Rydberg blockade on a 26-site patch of the maple-leaf lattice, at detuning Δ = 0

26 atoms sit on a triangular grid of spacing 1 (dots are empty):
   .   .   1   .   .   .   .
 .   .   2   3   4   5   .
   6   7   8   9  10   .   .
11  12  13   .  14  15  16
   .   .  17  18  19  20  21
 .   .  22  23  24   .   .
   .   .   .  25  26   .   .
A radius of 1.3 blockades 50 pairs. No such pair may be doubly excited. In units of half the Rabi frequency, H = −Σ σˣᵢ − Δk on the allowed configurations, where k counts excited atoms and Δ = 0. Bound the lowest energy E₀.

Bounds, including those on Hψ/ψ, ⟨k⟩ and the cliques' levels, are rounded outwards (lower ones down, upper ones up). Widths come from the printed bounds.

Keeping the blockade only inside the cliques {1,2,3}, {4,5,10}, {6,11,12}, {7,8,13}, {9}, {14,18,19}, {15}, {16,20,21}, {17,22,23}, {24,25,26} enlarges the space, which can only lower the energy. Each clique is then a superatom whose drive grows as √size, with lowest level −√3 > −1.733 and −√1 = −1, so E₀ ≥ −8×1.733 − 2×1 = −15.864.

Off-diagonal elements are ≤ 0, so E₀ ≥ min Hψ/ψ for any ψ > 0 (Barta). The N(k) configurations with k excitations leave at most F(k) atoms free to be excited. Take ψ = 0.62ᵏ. Then Hψ/ψ (last column) is lowest for an excited set that leaves the most free:
k | N | such a set | its free atoms | F | −k/0.62 − 0.62F ≥
0 | 1 | {} | {1…26} | 26 | −16.12
1 | 26 | {1} | {4…26} | 23 | −15.88
2 | 275 | {1,5} | {6,7,8,9,11…26} | 20 | −15.63
3 | 1537 | {1,5,9} | {6,7,11,12,13,15…26} | 17 | −15.38
4 | 4943 | {1,5,7,11} | {9,14…26} | 14 | −15.14
5 | 9350 | {1,5,7,9,11} | {15…26} | 12 | −15.51
6 | 10,216 | {5,15,18,21,22,25} | {1,2,3,6,7,8,9,11,12,13} | 10 | −15.88
7 | 6067 | {1,5,7,9,11,15,21} | {17,18,22…26} | 7 | −15.64
8 | 1729 | {1,5,9,15,18,21,22,25} | {6,7,11,12,13} | 5 | −16.01
9 | 184 | {1,5,6,9,13,15,18,21,22} | {25,26} | 2 | −15.76
10 | 10 | {1,5,6,9,13,15,18,21,22,25} | {} | 0 | −16.13
So this ψ gives E₀ ≥ −16.13. From above, ψ = 0.55ᵏ weights the rows by N×0.3025ᵏ, mostly k = 1 (5.2%), k = 2 (16.7%), k = 3 (28.2%), k = 4 (27.4%), k = 5 (15.7%) and k = 6 (5.2%). The unrounded weights give ⟨k⟩ ≥ 3.494, so E₀ ≤ −(2/0.55)⟨k⟩ ≤ −12.70.

Now let ψ be any function of k. Barta gives E₀ ≥ −15.53 if every ratio r(k) = ψ(k+1)/ψ(k) has F(k)r(k) ≤ 15.53 − k/r(k−1). Rounding each down:
  r(0) = 15.53/26 → 0.5973
  r(1) = (15.53 − 1/0.5973)/23 → 0.6024
  r(2) = (15.53 − 2/0.6024)/20 → 0.6104
  r(3) = (15.53 − 3/0.6104)/17 → 0.6244
  r(4) = (15.53 − 4/0.6244)/14 → 0.6517
  r(5) = (15.53 − 5/0.6517)/12 → 0.6548
  r(6) = (15.53 − 6/0.6548)/10 → 0.6366
  r(7) = (15.53 − 7/0.6366)/7 → 0.6477
  r(8) = (15.53 − 8/0.6477)/5 → 0.6357
  r(9) = (15.53 − 9/0.6357)/2 → 0.6861
and finally 15.53 − 10/0.6861 ≈ 0.95 ≥ 0. This is a tridiagonal eigenproblem with squared off-diagonals (k+1)F(k) = 26, 46, 60, 68, 70, 72, 70, 56, 45, 20. Rayleigh's upper bound replaces F(k) by its mean (k+1)N(k+1)/N(k), giving 26, 2²×275/26 ≈ 42.3, 3²×1537/275 ≈ 50.3, 4²×4943/1537 ≈ 51.5, 5²×9350/4943 ≈ 47.3, 6²×10216/9350 ≈ 39.3, 7²×6067/10216 ≈ 29.1, 8²×1729/6067 ≈ 18.2, 9²×184/1729 ≈ 8.62, 10²×10/184 ≈ 5.43.

Barta's and Rayleigh's bounds, each optimized separately, with parameters counted after symmetry and widths relative to the 13.0447 that driving provably gains:
  ψ(k), from the two tridiagonal eigenvalues (10 parameters): [−15.5288, −12.7223], 22%
  a factor per excited atom (26 parameters, 0.3 s): [−15.1497, −12.9940], 17%
  × a function of k (35 parameters, 0.6 s): [−14.6208, −12.9998], 12%
  × a factor per free atom (55 parameters, 6 s): [−13.3471, −13.0415], 2.3%
  × pair factors at distance 2 in the blockade graph (114 parameters, 71 s): [−13.1939, −13.0427], 1.2%
  eigenvector (all 34,338 configurations): [−13.0448, −13.0447]

Elsewhere ψ(k) gives [−5.60, −5.25] at Δ = −4, [−28.41, −22.93] at Δ = 2 and [−201.01, −200.27] at Δ = 20. For large Δ the ends approach −10Δ − 20/Δ and −10Δ − 5.43/Δ.